H in a harmonic wire, m = 2, odd in z: a two-sided bound from Temple's inequality, and the terms that raise the lower bound

An electron moves at distance r from a charge 1 fixed at the origin, and at distance ρ from the z axis. A harmonic trap centred on the origin has frequency 0 along z and 0.01 across. E is the lowest level with angular momentum 2 about the z axis that is odd in z. In atomic units
  H = −∇²/2 + V, with V = ρ²/20000 − 1/r.
The task is to bound E from both sides, without a basis set. Proved bounds are rounded outwards at each step, starting from unrounded values. The window and the final percentages come from the printed energies, and a number after “at most” is rounded up.

The configurations are 0 ≤ ρ ≤ r. The lowest state is unique and has no nodes beyond those that its symmetry forces, so it is χ times a function of r and ρ, where χ = (x + iy)²z. As ∇²χ = 0, ∇²(χf) = χΔf, where Δf = ∇²f + 2∇χ·∇f/χ. Then
  |∇r|² = 1, |∇ρ|² = 1, ∇r·∇ρ = ρ/r, Δr = 8/r, Δρ = 5/ρ.

Let E₁ be the next level among states of this form, or the start of their continuum if there is none. On these states (H − E)(H − E₁) ≥ 0, as no level lies between. For a trial state with mean ⟨H⟩ < E₁ and variance σ² = ⟨H²⟩ − ⟨H⟩², that gives
  ⟨H⟩ − σ²/(E₁ − ⟨H⟩) ≤ E ≤ ⟨H⟩ (Temple's inequality).
E₁ may be replaced by a proved lower bound that is still above ⟨H⟩, but not by a variational estimate, which is too high. So first bound E₁ from below.

Share the kinetic energy between K = −κ∇²/2 − 1/r and L = −η²∇²/2 + ρ²/20000, with κ + η² = 1.
Take K first. This is hydrogen-like, with levels −1/(2κn²), and among all states with this symmetry there is one with n = 4 below those with n = 5. So its two lowest levels are at least K₀ = −1/(32κ) and K₁ = −1/(50κ).
Now take L. This is an oscillator with frequencies 0.01η across the axis and 0 along it. Motion along the axis is free, so the spectrum is continuous from its lowest point. So its two lowest levels are at least L₀ = 0.03η and L₁ = 0.03η.
By Weyl's inequality, E₁ is at least K₁ + L₀ and at least K₀ + L₁. Scan η from 0 to 0.95 in steps of 0.05. Some of the results, including the best, are:
  η | K₁ + L₀ | K₀ + L₁
  0 | −0.0200 | −0.0313
  0.3 | −0.0130 | −0.0254
  0.6 | −0.0133 | −0.0309
  0.9 | −0.0783 | −0.1375
  0.45 | −0.0116 | −0.0257
The best is η = 0.45, which proves E₁ ≥ −0.0116.

Another way is to use 1/r ≤ 1/|z|. The motions along and across the axis then separate. Along it, an odd state vanishes at z = 0, so it obeys the radial equation of a hydrogen-like s state, whose two lowest levels are −1/2 and −1/8. Across it, there is an oscillator of frequency 0.01, whose two lowest levels with this angular momentum are 0.03 and 0.05. Exciting one or the other gives at least −0.0950 or −0.4500, which proves E₁ ≥ −0.4500.

The better of these is E₁ ≥ −0.0116. Now take ψ = χP exp(−S). For any function g,
  H(χg exp(−S)) = χ(Wg + ∇S·∇g − Δg/2) exp(−S), with W = V + ΔS/2 − |∇S|²/2.
The variance is the mean square of Hψ/ψ − ⟨H⟩, the deviation of the local energy. Each round shows how much of it lies in a few regions, but chooses its term by scanning a fixed list of 21 terms for P and 3 for S, with S limited to three terms in all. A constant in a denominator is tried at two values, and the better is used. Terms are ranked by the lower bound that they give. The best term, one of the next four, the one with the lowest ⟨H⟩ and a few drawn at random are shortlisted and optimized more thoroughly, and the best of them is kept. A large variational calculation, which is no part of the proof, is done first to set the regions and the constants, to measure gains and to judge when to stop.
The tables below are only computed. Those of the shortlists use unrounded values, and leave out near-ties with the best. For each state that is kept, P is optimized again after S is rounded, and ⟨H⟩ and σ² are enclosed by quadrature with rigorous error bounds.

Start with S = 0.3r and P = 1. The local energy is
  W = 0.2/r − 0.045 + 0.00005ρ²,
so its mean and variance follow from those of its terms, which are shown rounded:
  term | mean | covariances with the terms so far
  1/r | 0.075000 | 0.0008036
  ρ² | 166.67 | −2.500, 16670
Then ⟨H⟩ ≈ −0.021667 and σ² ≤ 2.39×10⁻⁵. Temple's correction is at most 2.39×10⁻⁵/0.0100 ≤ 0.00239, which proves −0.02406 ≤ E ≤ −0.02166.

Round 1. Of four regions, which may overlap, those with the most variance are:
  region | probability | share of σ² | mean deviation there
  r < 8 | 6% | 25% | 0.009
  r > 20 | 15% | 46% | 0.0040
  ρ > 20 | 6% | 39% | 0.011
With S = αr, some shortlisted terms for P have these values of ∇S·∇g − Δg/2:
  g = ρ²/r: −6/r + 5ρ²/r³ + αρ²/r²
  g = ρ²/(30 + r): −6/(30 + r) + 2αρ²/(r(30 + r)) + 6ρ²/(r(30 + r)²) − αρ²/(30 + r)² − ρ²/(30 + r)³
  g = ρ²/(500 + r²): −6/(500 + r²) + 2αρ²/(r(500 + r²)) + 13ρ²/(500 + r²)² − 2αrρ²/(500 + r²)² − 4r²ρ²/(500 + r²)³
  g = r²ρ²: −6r² − 13ρ² + 4αrρ²
With all the parameters optimized again for each shortlisted term:
  term | its coefficient | ⟨H⟩ | σ² | lower bound
  ρ²/r in P | −0.023 | −0.0218801 | 1.39×10⁻⁵ | −0.02323
  ρ²/(30 + r) in P | −0.056 | −0.0220859 | 4.81×10⁻⁶ | −0.022544
  ρ²/(500 + r²) in P | −1.3 | −0.0218951 | 1.14×10⁻⁵ | −0.023001
  ρ² in S | 0.0019 | −0.0221107 | 2.67×10⁻⁶ | −0.022364
  r²ρ² in P | −0.00000059 | −0.0219018 | 1.35×10⁻⁵ | −0.02321
Keep ρ² in S. Rounded, S = 0.256r + 0.0019ρ² and P = 1.
Then ⟨H⟩ ≈ −0.0221104 and σ² ≤ 2.68×10⁻⁶. Temple's correction is at most 2.68×10⁻⁶/0.0105 ≤ 2.56×10⁻⁴, which proves −0.022367 ≤ E ≤ −0.022110.

Round 2. Of four regions, which may overlap, those with the most variance are:
  region | probability | share of σ² | mean deviation there
  r > 20 | 16% | 52% | 0.0022
  ρ < 6 | 6% | 9% | 0.0019
  ρ > 20 | 4% | 34% | 0.0041
With S = αr + βρ², some shortlisted terms for P have these values of ∇S·∇g − Δg/2:
  g = ρ²/r: −6/r + 5ρ²/r³ + αρ²/r² + 4βρ²/r − 2βρ⁴/r³
With all the parameters optimized again for each shortlisted term:
  term | its coefficient | ⟨H⟩ | σ² | lower bound
  ρ²/(r(30 + r)) in P | 0.47 | −0.02216005 | 1.04×10⁻⁶ | −0.0222589
  ρ²/(500 + r²) in P | 1.0 | −0.02218295 | 3.03×10⁻⁷ | −0.0222116
  ρ²/r in P | 0.014 | −0.02216388 | 9.14×10⁻⁷ | −0.0222504
  r² in S | 0.0011 | −0.02218410 | 4.49×10⁻⁷ | −0.0222265
Keep ρ²/(500 + r²) in P, although r² in S gives a lower ⟨H⟩. Rounded, S = 0.26r + 0.00266ρ² and P = 1 + ρ²/(500 + r²).
Then ⟨H⟩ ≈ −0.02218254 and σ² ≤ 3.09×10⁻⁷. Temple's correction is at most 3.09×10⁻⁷/0.0105 ≤ 2.95×10⁻⁵, which proves −0.0222121 ≤ E ≤ −0.0221825.

Round 3. Of four regions, which may overlap, those with the most variance are:
  region | probability | share of σ² | mean deviation there
  r > 20 | 14% | 62% | 0.0007
  ρ < 6 | 6% | 14% | −0.00020
  ρ > 20 | 3% | 20% | 0.0003
With S = αr + βρ², some shortlisted terms for P have these values of ∇S·∇g − Δg/2:
  g = ρ⁴/r³: −16ρ²/r³ + 18ρ⁴/r⁵ + αρ⁴/r⁴ + 8βρ⁴/r³ − 6βρ⁶/r⁵
  g = r²: −9 + 2αr + 4βρ²
  g = ρ²/(30 + r): −6/(30 + r) + 2αρ²/(r(30 + r)) + 4βρ²/(30 + r) + 6ρ²/(r(30 + r)²) − αρ²/(30 + r)² − 2βρ⁴/(r(30 + r)²) − ρ²/(30 + r)³
With all the parameters optimized again for each shortlisted term:
  term | its coefficient | ⟨H⟩ | σ² | lower bound
  r² in S | 0.00055 | −0.022192224 | 3.39×10⁻⁸ | −0.02219542
  ρ⁴/r³ in P | 0.00075 | −0.022182759 | 3.02×10⁻⁷ | −0.0222113
  r² in P | −0.00046 | −0.022191880 | 4.58×10⁻⁸ | −0.02219620
  ρ²/r in P | −0.0030 | −0.022184327 | 2.78×10⁻⁷ | −0.0222106
  ρ²/(30 + r) in P | −0.089 | −0.022187834 | 1.67×10⁻⁷ | −0.0222036
Keep r² in S. Rounded, S = 0.25r + 0.00223ρ² + 0.00055r² and P = 1 + 0.68ρ²/(500 + r²).
Then ⟨H⟩ ≈ −0.022192205 and σ² ≤ 3.44×10⁻⁸. Temple's correction is at most 3.44×10⁻⁸/0.0105 ≤ 3.28×10⁻⁶, which proves −0.02219549 ≤ E ≤ −0.02219220.

Round 4. Of four regions, which may overlap, those with the most variance are:
  region | probability | share of σ² | mean deviation there
  r > 20 | 13% | 58% | −0.00005
  ρ < 6 | 6% | 4% | −0.00009
  ρ > 20 | 3% | 39% | 0.00020
With S = αr + βρ² + γr², some shortlisted terms for P have these values of ∇S·∇g − Δg/2:
  g = ρ²: −6 + 2αρ²/r + 4βρ² + 4γρ²
  g = r²ρ²: −6r² − 13ρ² + 4αrρ² + 4βr²ρ² + 4βρ⁴ + 8γr²ρ²
  g = rρ²: −6r − 6ρ²/r + 3αρ² + 4βrρ² + 2βρ⁴/r + 6γrρ²
  g = r³: −15r + 3αr² + 6βrρ² + 6γr³
  g = r² − ρ²: −3 + 2αr − 2αρ²/r + 4γr² − 4γρ²
With all the parameters optimized again for each shortlisted term:
  term | its coefficient | ⟨H⟩ | σ² | lower bound
  ρ² in P | −0.00079 | −0.022192752 | 4.56×10⁻⁹ | −0.02219318
  r²ρ² in P | −0.00000027 | −0.022192674 | 8.29×10⁻⁹ | −0.02219346
  rρ² in P | −0.000014 | −0.022192746 | 4.36×10⁻⁹ | −0.02219316
  r³ in P | −0.0000054 | −0.022192242 | 2.91×10⁻⁸ | −0.02219499
  r² − ρ² in P | 0.00051 | −0.022192430 | 2.29×10⁻⁸ | −0.02219459
Keep rρ² in P, although ρ² in P gives a lower ⟨H⟩. Rounded, S = 0.251r + 0.00183ρ² + 0.00048r² and P = 1 + 0.495ρ²/(500 + r²) − 0.0000142rρ².
Then ⟨H⟩ ≈ −0.0221927495 and σ² ≤ 4.34×10⁻⁹. Temple's correction is at most 4.34×10⁻⁹/0.0105 ≤ 4.14×10⁻⁷, which proves −0.022193164 ≤ E ≤ −0.022192749.

Round 5. Of four regions, which may overlap, those with the most variance are:
  region | probability | share of σ² | mean deviation there
  r > 20 | 13% | 47% | within ±0.000005
  ρ < 6 | 6% | 14% | −0.000023
  ρ > 20 | 3% | 22% | 0.00003
With S = αr + βρ² + γr², some shortlisted terms for P have these values of ∇S·∇g − Δg/2:
  g = ρ⁴/r²: −16ρ²/r² + 13ρ⁴/r⁴ + 2αρ⁴/r³ + 8βρ⁴/r² − 4βρ⁶/r⁴ + 4γρ⁴/r²
  g = ρ²/r: −6/r + 5ρ²/r³ + αρ²/r² + 4βρ²/r − 2βρ⁴/r³ + 2γρ²/r
  g = r²: −9 + 2αr + 4βρ² + 4γr²
With all the parameters optimized again for each shortlisted term:
  term | its coefficient | ⟨H⟩ | σ² | lower bound
  ρ⁴/r² in P | 0.000054 | −0.0221927926 | 1.77×10⁻⁹ | −0.022192959
  ρ²/r in P | 0.00051 | −0.0221927476 | 4.04×10⁻⁹ | −0.022193129
  ρ⁴/(10 + r)² in P | 0.00015 | −0.0221927906 | 1.95×10⁻⁹ | −0.022192975
  r² in P | 0.00022 | −0.0221927588 | 3.49×10⁻⁹ | −0.022193088
  ρ²/(10 + r) in P | 0.0025 | −0.0221927470 | 4.12×10⁻⁹ | −0.022193136
Keep ρ⁴/r² in P. Rounded, S = 0.251r + 0.00188ρ² + 0.000467r² and P = 1 + 0.494ρ²/(500 + r²) − 0.0000145rρ² + 0.000052ρ⁴/r².
Then ⟨H⟩ ≈ −0.0221927897 and σ² ≤ 1.81×10⁻⁹. Temple's correction is at most 1.81×10⁻⁹/0.0105 ≤ 1.73×10⁻⁷, which proves −0.022192963 ≤ E ≤ −0.022192789.
In one more round, the best term closes less than a fifth of the gap from the last table's best bound to the large calculation's E, so stop here.

The window is 1.7×10⁻⁷ wide, at most 3.4×10⁻⁶ of the binding energy below the continuum for this symmetry at 0.03. The large variational calculation gives E ≈ −0.022192813 and E₁ ≤ −0.0018 (computed). So 86% of the window lies below E, and a better bound on E₁ could cut Temple's correction by at most 49%.